Three protons and five neutrons in the 0h11/2 shell with pairing and a quadrupole force: bounds on the lowest T = 1 level

Three protons and five neutrons occupy one j = 11/2 orbit, a finite basis of 24 states. In MeV,
H = −2 n₀ − 0.92 n₁ − 0.76 n₂ − 0.53 n₃ − 0.27 n₄ + 0.01 n₅ + 0.26 n₆ + 0.44 n₇ + 0.51 n₈ + 0.4 n₉ + 0.05 n₁₀ − 0.6 n₁₁,
where n_J counts the pairs of angular momentum J = 0, …, 11 (isospin 1 for even J, 0 for odd). The pair energies are those of a quadrupole–quadrupole attraction, rounded, with a further 1 MeV of attraction for J = 0. Bound E, the lowest of the 5,238 levels with isospin T = 1 and any total spin I.

Bounds are rounded outwards (lower ones down, upper ones up), and the certificate's collected terms down. Gaps and percentages come from the printed numbers.

⟨H⟩ depends only on the mean n_J ≥ 0, so minimizing it under any conditions that every state obeys bounds E from below. There are 8·7/2 = 28 pairs, so E ≥ 28·(−2) = −56. Written as a sum over pairs, T² fixes Y = n₀ + n₂ + n₄ + n₆ + n₈ + n₁₀ at T(T + 1)/2 + 3·8·6/8 = 19. These sum rules give −46.28, at n₀ = 19 and n₁ = 9.

The square of the rank-k multipole operator (k = 1, …, 11) can't be negative. Recoupled into pairs, it is G_k = 8 + 2 Σ R_k(J) n_J ≥ 0, with R_k(J) = −12(−1)^J{11/2 11/2 J; 11/2 11/2 k} (a 6j symbol). The isovector one (k ≥ 1) is G′_k = 24 + 2 (Σ_(J even) − 3 Σ_(J odd)) R_k(J) n_J ≥ 0. The SO(5) quasi-spin Casimir gives n₀ = [(8 − v)(22 − v)/4 + t(t + 1) − 2]/12 at seniority v and reduced isospin t. State counting allows (v, t) = (2, 1), (2, 0), (4, 2), (4, 1) and (6, 2), with n₀ = 5/2, 7/3, 11/6, 3/2 and 1, and three more, down to 0, so n₀ ≤ 5/2.

Of these 23 inequalities the minimum violates ten. Each step imposes the violated one that raises the bound most. Only the closest runners-up are named, and bounds come from the unrounded minima.
1. Imposing n₀ ≤ 5/2 gives E ≥ −25.82, at n₀ = 5/2, n₁ = 9 and n₂ = 33/2. In its place, G₃ (which was −45) would give −26.14, G₅ (which was −40) would give −28.82 and G′₁₁ (which was −60) would give −29.05.
2. G₁ = 8 − (286 n₀ + 278 n₁ + 262 n₂ + 238 n₃ + 206 n₄ + 166 n₅ + 118 n₆ + 62 n₇ − 2 n₈ − 74 n₉ − 154 n₁₀ − 242 n₁₁)/143 is −44.7 there. Imposing G₁ ≥ 0 gives E ≥ −19.60, at n₀ = 5/2, n₂ = 99/8, n₁₀ = 33/8 and n₁₁ = 9. In its place, G₃ (which was −30) would give −20.16, G′₁₁ (which was −47) would give −22.40 and G₅ (which was −7.2) would give −24.40.
3. G₁₁ = 8 − (1352078 n₀ − 1144066 n₁ + 817190 n₂ − 490314 n₃ + 245157 n₄ − 100947 n₅ + 33649 n₆ − 8855 n₇ + 1771 n₈ − 253 n₉ + 23 n₁₀ − n₁₁)/676039 is −12.0 there. Imposing G₁₁ ≥ 0 gives E ≥ −17.02, at n₀ = 5/2, n₁ ≈ 3.73, n₂ ≈ 7.71, n₁₀ ≈ 8.79 and n₁₁ ≈ 5.27. In its place, G′₁ (which was −45) would give −17.46.
4. G₃ = 8 − (6006 n₀ + 4998 n₁ + 3198 n₂ + 1006 n₃ − 1058 n₄ − 2450 n₅ − 2730 n₆ − 1722 n₇ + 294 n₈ + 2358 n₉ + 2574 n₁₀ − 2178 n₁₁)/3003 is −15.1 there. Imposing G₃ ≥ 0 gives E ≥ −15.10, at n₀ = 5/2, n₁ ≈ 1.98, n₂ ≈ 2.79, n₄ ≈ 8.21, n₁₀ ≈ 5.50 and n₁₁ ≈ 7.02. In its place, G′₁₁ (which was −9.3) would give −15.52.
5. G′₁ = 24 − (286 n₀ − 834 n₁ + 262 n₂ − 714 n₃ + 206 n₄ − 498 n₅ + 118 n₆ − 186 n₇ − 2 n₈ + 222 n₉ − 154 n₁₀ + 726 n₁₁)/143 is −16.1 there. Imposing G′₁ ≥ 0 gives E ≥ −13.69, at n₀ = 5/2, n₁ ≈ 3.01, n₃ ≈ 0.0837, n₄ ≈ 9.84, n₁₀ ≈ 6.66 and n₁₁ ≈ 5.91. In its place, G₇ (which was −0.49) would give −15.02.
6. G₇ = 8 − (461890 n₀ + 100130 n₁ − 204782 n₂ − 132430 n₃ + 127585 n₄ + 135185 n₅ − 114855 n₆ − 107031 n₇ + 182055 n₈ − 102985 n₉ + 27775 n₁₀ − 3025 n₁₁)/230945 is −4.42 there. Imposing G₇ ≥ 0 gives E ≥ −13.58, at n₀ = 5/2, n₁ ≈ 1.02, n₂ ≈ 1.54, n₃ ≈ 2.24, n₄ ≈ 8.06, n₁₀ ≈ 6.90 and n₁₁ ≈ 5.74. In its place, G′₂ (which was −4.7) would give −13.60.
Now all 23 hold, and G₁₁ is no longer tight. For a certificate, subtract the conditions with rounded multipliers, collect terms, and give all 28 pairs the lowest coefficient:
H ≥ H − 0.845 (5/2 − n₀) − 0.172 G₁ − 0.298 G₃ − 0.0941 G′₁ − 0.025 G₇ − 0.651 (Y − 19)
≥ 4.0381 − 0.6278 n₀ − 0.6277 n₁ − 0.6283 n₂ − 0.6281 n₃ − 0.6289 n₄ − 0.3466 n₅ − 0.4548 n₆ + 0.2097 n₇ − 0.0959 n₈ + 0.6799 n₉ − 0.6292 n₁₀ − 0.6298 n₁₁
≥ 4.0381 − 28·0.6298 ≥ −13.60. The unrounded certificate, which isn't printed, proves the stronger −13.58.
Leaving out one group at a time, the linear program falls to −16.58 without the odd-rank G_k, to −15.02 without the G′_k and to −13.97 without seniority, and can spare the even-rank G_k.

Trial states in this sector bound E from above. The best T = 1 vector in 8,284 determinants (0.5 s), with n_J ≈ 1.08, 0.75, 3.26, 1.29, 4.05, 1.18, 2.47, 0.31, 1.72, 0.90, 6.41, 4.57, gives E ≤ −7.50. The best vector's excess of 6.10 MeV over −13.60 comes from the certificate's terms (multiplier times value in the unrounded state), led by 0.845·1.42 for (5/2 − n₀) (20%), 1.3097·0.896 for n₉ (19%), 0.5339·1.72 for n₈ (15%), 0.298·2.45 for G₃ (12%) and 0.0941·5.65 for G′₁ (9%).

For O of the form a†a†a† (T1) or a†a†a (T2), the three-body terms of O†O + OO† ≥ 0 cancel, which leaves 61 matrix conditions on the n_J, of size ≤ 12. Step 6 violates 24, above all T2 at rank 7/2 and isospin 1/2. That one implies −28 n₀ − 50 n₁ + 57 n₂ − 2 n₃ + 3 n₄ − 2 n₅ + 26 n₆ + 63 n₇ − 15 n₈ + 62 n₉ − 3 n₁₀ − 20 n₁₁ ≥ 0, where step 6 has −149, and this cut alone gives −13.23. With all 61, a minimum (uncertified) has n_J ≈ 2.22, 0.85, 2.46, 1.34, 4.93, 1.17, 2.29, 0.18, 0.69, 0.74, 6.41, 4.72.
conditions | E ≥ | gap | time
sum rules | −46.28 | 472% | <1 ms
linear program | −13.58 | 74% | 4 ms
+ T1 | −13.58 | 74% | 40 ms
+ T2 | −10.32 | 34% | 0.1 s
Gaps to the upper bound are shares of the 8.21 MeV of binding below 0.71, the mean energy of all T = 1 states. So −10.32 ≤ E ≤ −7.50 MeV, with the lower bound from the T2 row, whose own certificate isn't printed.

For 8 nucleons, each isospin has its own value of Y, and so its own two lower bounds and upper bound:
T | levels | linear program | + T1, T2 | E ≤
0 | 3,199 | −14.71 | −11.04 | −10.20
1 | 5,238 | −13.58 | −10.32 | −7.50
2 | 2,526 | −12.35 | −8.77 | −7.08
3 | 487 | −8.76 | −6.15 | −2.34
4 | 33 | −2.93 | −1.71 | −1.49
The best trial state has T = 0, but these figures don't exclude T = 1 as the lowest.